Ten impenetrable particles of unequal masses

Point particles of masses 3, 1, 4, 1, 4, 1, 4, 4, 1 and 4 keep that order in a hard box of length 1. H = −Σ(1/mᵢ)∂ᵢ², and ψ vanishes at every contact, so this is a billiard in a 10-simplex. Bound its ground energy E, in units of π².

Bounds are rounded outwards (lower ones down, upper ones up). Percentages come from the printed bounds.

Equal masses m are free fermions with E = 385/m, and adding mass lowers E, so 385/4 ≤ E ≤ 385.

Let s₀, …, s₁₀ be the gaps. Their product φ is positive, and its local energy Hφ/φ, whose minimum is a lower bound (Barta), is 2/(3s₀s₁) + 2/(s₁s₂) + 1/(2s₂s₃) + 2/(s₃s₄) + 1/(2s₄s₅) + 2/(s₅s₆) + 1/(2s₆s₇) + 1/(2s₇s₈) + 2/(s₈s₉) + 1/(2s₉s₁₀). Apply AM–GM with the weights (5, 7, 2, 8, 2, 8, 3, 3, 7, 4)/49. The resulting monomial is least at s = (5, 12, 9, 10, 10, 10, 11, 6, 10, 11, 4)/98, so π²E ≥ 8×49³/(4⁴·5⁵·6⁶·7¹⁴·8²⁰·9⁹·10⁴⁰·11²²·12¹⁸·15⁵·16⁴)^(1/49), or E ≥ 120.1.

Dropping the kinetic energy of every (k + 1)-th particle turns it into a wall that may stand anywhere. A block between walls costs e/length², and by Hölder the blocks together cost at least (Σ∛e)³. Unequal blocks are triangles and tetrahedra, certified by finite elements. Their e and all cube roots are rounded down.

k | frozen particles | blocks' masses and e | cost
1 | 1, 3, 5, 7, 9 | (1) 1; (1) 1; (1) 1; (4) 1/4; (4) 1/4 | (1 + 1 + 1 + 0.629 + 0.629)³ ≥ 77.19
1 | 2, 4, 6, 8, 10 | (3) 1/3; (4) 1/4; (4) 1/4; (4) 1/4; (1) 1 | (0.693 + 0.629 + 0.629 + 0.629 + 1)³ ≥ 45.88
2 | 1, 4, 7, 10 | (1, 4) 2.812; (4, 1) 2.812; (4, 1) 2.812 | (1.411 + 1.411 + 1.411)³ ≥ 75.84
2 | 2, 5, 8 | (3) 1/3; (4, 1) 2.812; (1, 4) 2.812; (1, 4) 2.812 | (0.693 + 1.411 + 1.411 + 1.411)³ ≥ 119.5
2 | 3, 6, 9 | (3, 1) 3.111; (1, 4) 2.812; (4, 4) 5/4; (4) 1/4 | (1.459 + 1.411 + 1.077 + 0.629)³ ≥ 95.82
3 | 1, 5, 9 | (1, 4, 1) 10.34; (1, 4, 4) 6.327; (4) 1/4 | (2.178 + 1.849 + 0.629)³ ≥ 100.9
3 | 2, 6, 10 | (3) 1/3; (4, 1, 4) 6.027; (4, 4, 1) 6.327 | (0.693 + 1.819 + 1.849)³ ≥ 82.93
3 | 3, 7 | (3, 1) 3.111; (1, 4, 1) 10.34; (4, 1, 4) 6.027 | (1.459 + 2.178 + 1.819)³ ≥ 162.4
3 | 4, 8 | (3, 1, 4) 6.515; (4, 1, 4) 6.027; (1, 4) 2.812 | (1.867 + 1.819 + 1.411)³ ≥ 132.4

Each particle moves in k of its k + 1 rows, so E ≥ 77.19 + 45.88 ≥ 123.0, E ≥ (75.84 + 119.5 + 95.82)/2 ≥ 145.5 and E ≥ (100.9 + 82.93 + 162.4 + 132.4)/3 ≥ 159.5. From above, try Πsᵃ, with a power a for each gap.

gap | adjacent Σ1/m | a | Σ(1/m)/(2a − 1) | mean s
s₀ | 1/3 | 1 | 1/3 | 3/41.5 = 0.072
s₁ | 1/3 + 1 = 4/3 | 3/2 | 2/3 | 4/41.5 = 0.096
s₂ | 1 + 1/4 = 5/4 | 3/2 | 5/8 | 4/41.5 = 0.096
s₃ | 1/4 + 1 = 5/4 | 3/2 | 5/8 | 4/41.5 = 0.096
s₄ | 1 + 1/4 = 5/4 | 3/2 | 5/8 | 4/41.5 = 0.096
s₅ | 1/4 + 1 = 5/4 | 3/2 | 5/8 | 4/41.5 = 0.096
s₆ | 1 + 1/4 = 5/4 | 3/2 | 5/8 | 4/41.5 = 0.096
s₇ | 1/4 + 1/4 = 1/2 | 5/4 | 1/3 | 3.5/41.5 = 0.084
s₈ | 1/4 + 1 = 5/4 | 3/2 | 5/8 | 4/41.5 = 0.096
s₉ | 1 + 1/4 = 5/4 | 3/2 | 5/8 | 4/41.5 = 0.096
s₁₀ | 1/4 | 1 | 1/4 | 3/41.5 = 0.072

With Σ(2a + 1) = 41.5 and the fourth column's sum, Dirichlet's integral gives π²E ≤ 40.5×39.5×(143/24)/4. A polynomial factor improves on it:

degree | terms | E ≤ | excess over 162.4 | time
0 | 1 | 241.5 | 49% | 8 ms
1 | 11 | 237.3 | 46% | 9 ms
2 | 66 | 217.4 | 34% | 20 ms
3 | 286 | 212.1 | 31% | 0.2 s

So 162.4 ≤ E ≤ 212.1, where the lower bound is the cost of freezing particles 3 and 7, since each row is a bound by itself. The last trial state has the mean gaps (0.066, 0.101, 0.100, 0.100, 0.100, 0.100, 0.099, 0.075, 0.099, 0.099, 0.061).